Choosing moments to bound the energy of a seven-site cluster with nine bonds in the attractive Hubbard model

The seven sites have one orbital each, and the nine bonds are 1–2–3–4–5, 6–7, 1–7, 2–4, 2–5 and 2–6. The Hamiltonian is H = −t Σ hᵢⱼ + U Σ nᵢ↑nᵢ↓, where hᵢⱼ = Σσ (c†ᵢσ cⱼσ + h.c.) hops along a bond. Here t = −1 and U = −6, so energies are in units of |t|.

E₀ is the lowest energy of this finite lattice model with five electrons. Which of 10 families of constraints raise a lower bound on it most cheaply?

Bounds are rounded outwards (lower ones down, upper ones up), and in the table of candidates, shares between 1.5% and 2% are rounded down. Unless stated otherwise, gaps and percentages come from the printed numbers.

The one-electron levels are −2.292, −1.414, −0.603, 0 (twice), 1.414 and 2.895, so five free electrons leave an open shell, with one in the orbital at −0.603, at a total of −8.02. With the interaction, the best determinant found gives E₀ ≤ −15.596, and a Lanczos vector of spin 1/2 over 735 determinants gives E₀ ≤ −16.438. Their difference, 0.842, serves as the correlation energy.

A ground state chosen with total Sᶻ = ½ makes the matrix ⟨A†B⟩ positive semidefinite for A, B in any list of operators, and has ⟨A†(Σnᵢ − 5)⟩ = ⟨A†(Sᶻ − ½)⟩ = 0, so the least ⟨H⟩ under these conditions is a lower bound. The first list has 1, cᵢσ, nᵢ, nᵢ↑nᵢ↓, cᵢ↑cᵢ↓, the spins Sᵢ and their adjoints. Operators that lead to an impossible sector are set to annihilate the state. Averaging over the four permutations of the sites that preserve H leaves 165 unknown moments, and the bound is −20.016, which up to rounding is the free value plus U for two pairs. No state has the optimal moments found. They make site 3 empty, single and double with probabilities p₀ = 0.695, p₁ = 0.016 and p₂ = 0.289, for which Cauchy–Schwarz limits √(⟨h₂₃⟩² + ⟨h₃₄⟩²) to √(8p₁)(√p₀ + √p₂) = 0.49, yet they have √(0.724² + 1.135²) = 1.35.

At site 4 the equations of motion are
  [c₄↑, H] = c₂↑ + c₃↑ + c₅↑ − 6n₄↓c₄↑,
  [n₄↓c₄↑, H] = −6n₄↓c₄↑ + (n₄↓c₂↑ − S⁻₄c₂↓ + c†₂↓c₄↑c₄↓) + (n₄↓c₃↑ − S⁻₄c₃↓ + c†₃↓c₄↑c₄↓) + (n₄↓c₅↑ − S⁻₄c₅↓ + c†₅↓c₄↑c₄↓).
They suggest some of these 10 candidates, each taken together with adjoints, spin-rotated images and i ↔ j:
- Hubbard operators: nᵢ↓cᵢ↑ on the 7 sites
- bond hops: c†ᵢσ cⱼσ′ on the 9 bonds
- bond pairs: cᵢσ cⱼσ′ on the 9 bonds
- spin-dressed electrons: Sᶻᵢcⱼ↑ + S⁻ᵢcⱼ↓ on the 9 bonds
- pair-dressed holes: c†ⱼ↓cᵢ↑cᵢ↓ on the 9 bonds
- electron triples: cᵢ↑cᵢ↓cⱼ↑ on the 9 bonds
- assisted hops: Σσ (nᵢ,−σ − ½)c†ᵢσ cⱼσ on the 9 bonds
- distant spin dressings: Sᶻᵢcₖ↑ + S⁻ᵢcₖ↓ on the 9 pairs i, k two bonds apart
- distant hops: c†ᵢσ cₖσ′ on the 9 pairs i, k two bonds apart
- three-site density matrices: ρ ⪰ 0 on the 14 connected triples

Each round tries every candidate left. The table gives the share of the remaining gap that it closes, and in brackets the moments that it adds. Of those that close at least 2% and a third of the round's largest share, the best per added moment is kept. A row ends when its family is kept. We stop after six rounds. Figures for sets whose bounds aren't printed use unrounded values.

candidate | round 1 | round 2 | round 3 | round 4 | round 5 | round 6
Hubbard operators | 72% (68)
bond hops | 66% (290) | 15% (270) | 20% (228) | 10% (228) | 5% (172) | 4% (112)
bond pairs | 0% (150) | 0% (130) | 37% (84) | 17% (84) | 4% (58) | 0.1% (48)
spin-dressed electrons | 41% (230) | 18% (270) | 24% (380) | 36% (360)
pair-dressed holes | 0% (188) | 27% (244)
electron triples | 0% (186) | 0% (166) | 39% (60)
assisted hops | 44% (279) | 5% (244) | 4% (218) | 1.7% (218) | 0.5% (186) | 1% (84)
distant spin dressings | 9% (182) | 9% (211) | 8% (354) | 6% (354) | 20% (470) | 20% (410)
distant hops | 15% (241) | 0% (225) | 21% (197) | 6% (197) | 3% (168) | 1% (161)
three-site density matrices | 85% (1100) | 76% (1044) | 80% (896) | 68% (876) | 61% (702)

round | added | moments | largest block | seconds for the kept set | E₀ ≥ | gap/correlation energy
1 | Hubbard operators | 233 | 14 | 0.1 | −17.450 | 120%
2 | pair-dressed holes | 477 | 20 | 0.2 | −17.176 | 88%
3 | electron triples | 537 | 20 | 0.3 | −16.890 | 54%
4 | spin-dressed electrons | 897 | 30 | 1.0 | −16.726 | 34%
5 | three-site density matrices | 1599 | 30 | 5.7 | −16.550 | 13%
6 | distant spin dressings | 2009 | 38 | 9.0 | −16.528 | 11%

The electron triples work together with the pair-dressed holes: they raise the bound by under 0.001 in round 2, but by 0.286 in round 3. Once the Hubbard operators are in, the gain from bond hops falls from 2.343 to 0.150. Leaving one family out of the final set multiplies its gap by 3.0 (Hubbard operators), 1.83 (pair-dressed holes), 1.02 (electron triples), 1.40 (spin-dressed electrons), 2.6 (three-site density matrices) and 1.24 (distant spin dressings).

Here are some uncertified moments of the optima found, beside the symmetry-averaged trial state's. Spin correlations are left out where the energy needn't fix them yet.

moment | round 1 | round 2 | round 6 | trial state
⟨n₁⟩ | 0.548 | 0.550 | 0.454 | 0.440
⟨n₂⟩ | 1.038 | 1.015 | 1.056 | 1.075
⟨n₃⟩ | 0.626 | 0.577 | 0.521 | 0.444
⟨n₄⟩ | 0.975 | 1.018 | 1.370 | 1.529
⟨n₇⟩ | 0.640 | 0.715 | 0.626 | 0.628
⟨n₁↑n₁↓⟩ | 0.193 | 0.189 | 0.131 | 0.122
⟨n₂↑n₂↓⟩ | 0.388 | 0.357 | 0.359 | 0.351
⟨n₃↑n₃↓⟩ | 0.231 | 0.208 | 0.177 | 0.146
⟨n₄↑n₄↓⟩ | 0.380 | 0.395 | 0.586 | 0.668
⟨n₇↑n₇↓⟩ | 0.217 | 0.255 | 0.190 | 0.172
⟨h₁₂⟩ | −0.721 | −0.727 | −0.694 | −0.669
⟨h₁₇⟩ | −0.796 | −0.794 | −0.695 | −0.742
⟨h₂₃⟩ | −0.642 | −0.600 | −0.580 | −0.566
⟨h₂₄⟩ | −0.488 | −0.562 | −0.656 | −0.668
⟨h₃₄⟩ | −0.822 | −0.783 | −0.711 | −0.726
⟨S₁·S₂⟩ | – | – | −0.022 | −0.020
⟨S₁·S₇⟩ | – | – | −0.023 | −0.024
⟨S₂·S₃⟩ | – | – | −0.016 | −0.016
⟨S₂·S₄⟩ | – | – | −0.022 | −0.023

The mean occupations per one-electron orbital, each rounded on its own, are:

level | round 1 | round 2 | round 6 | trial state
−2.292 | 1.775 | 1.729 | 1.695 | 1.711
−1.414 | 1.496 | 1.510 | 1.514 | 1.552
−0.603 | 0.862 | 0.931 | 0.994 | 1.056
0.000 | 0.373 | 0.344 | 0.254 | 0.180
1.414 | 0.064 | 0.081 | 0.154 | 0.168
2.895 | 0.057 | 0.061 | 0.135 | 0.153

With the multipliers checked in interval arithmetic, the families kept give −16.528 ≤ E₀ ≤ −16.438. For other values of U, here is the bracket with the first list and Hubbard operators, and the share of it that one more family closes.

U | −8 | −2 | 1 | 2 | 4 | 8 | 16
E₀ ≤ | −20.002 | −10.263 | −7.190 | −6.566 | −5.774 | −5.070 | −4.617
E₀ ≥ | −21.177 | −10.581 | −7.276 | −6.834 | −6.398 | −6.061 | −5.807
bond hops | 12% | 34% | 25% | 16% | 10% | 9% | 9%
bond pairs | 0% | 0% | 0% | 0% | 0% | 0% | 0%
spin-dressed electrons | 18% | 31% | 64% | 65% | 62% | 62% | 60%
pair-dressed holes | 28% | 35% | 25% | 17% | 11% | 7% | 3%
electron triples | 0% | 0% | 0% | 0% | 0% | 0% | 0%
assisted hops | 9% | 0% | 0% | 1% | 9% | 22% | 35%
distant spin dressings | 9% | 19% | 43% | 42% | 36% | 27% | 17%
distant hops | 0% | 3% | 0% | <0.1% | 1% | 2% | 1%
three-site density matrices | 75% | 79% | 62% | 61% | 56% | 59% | 62%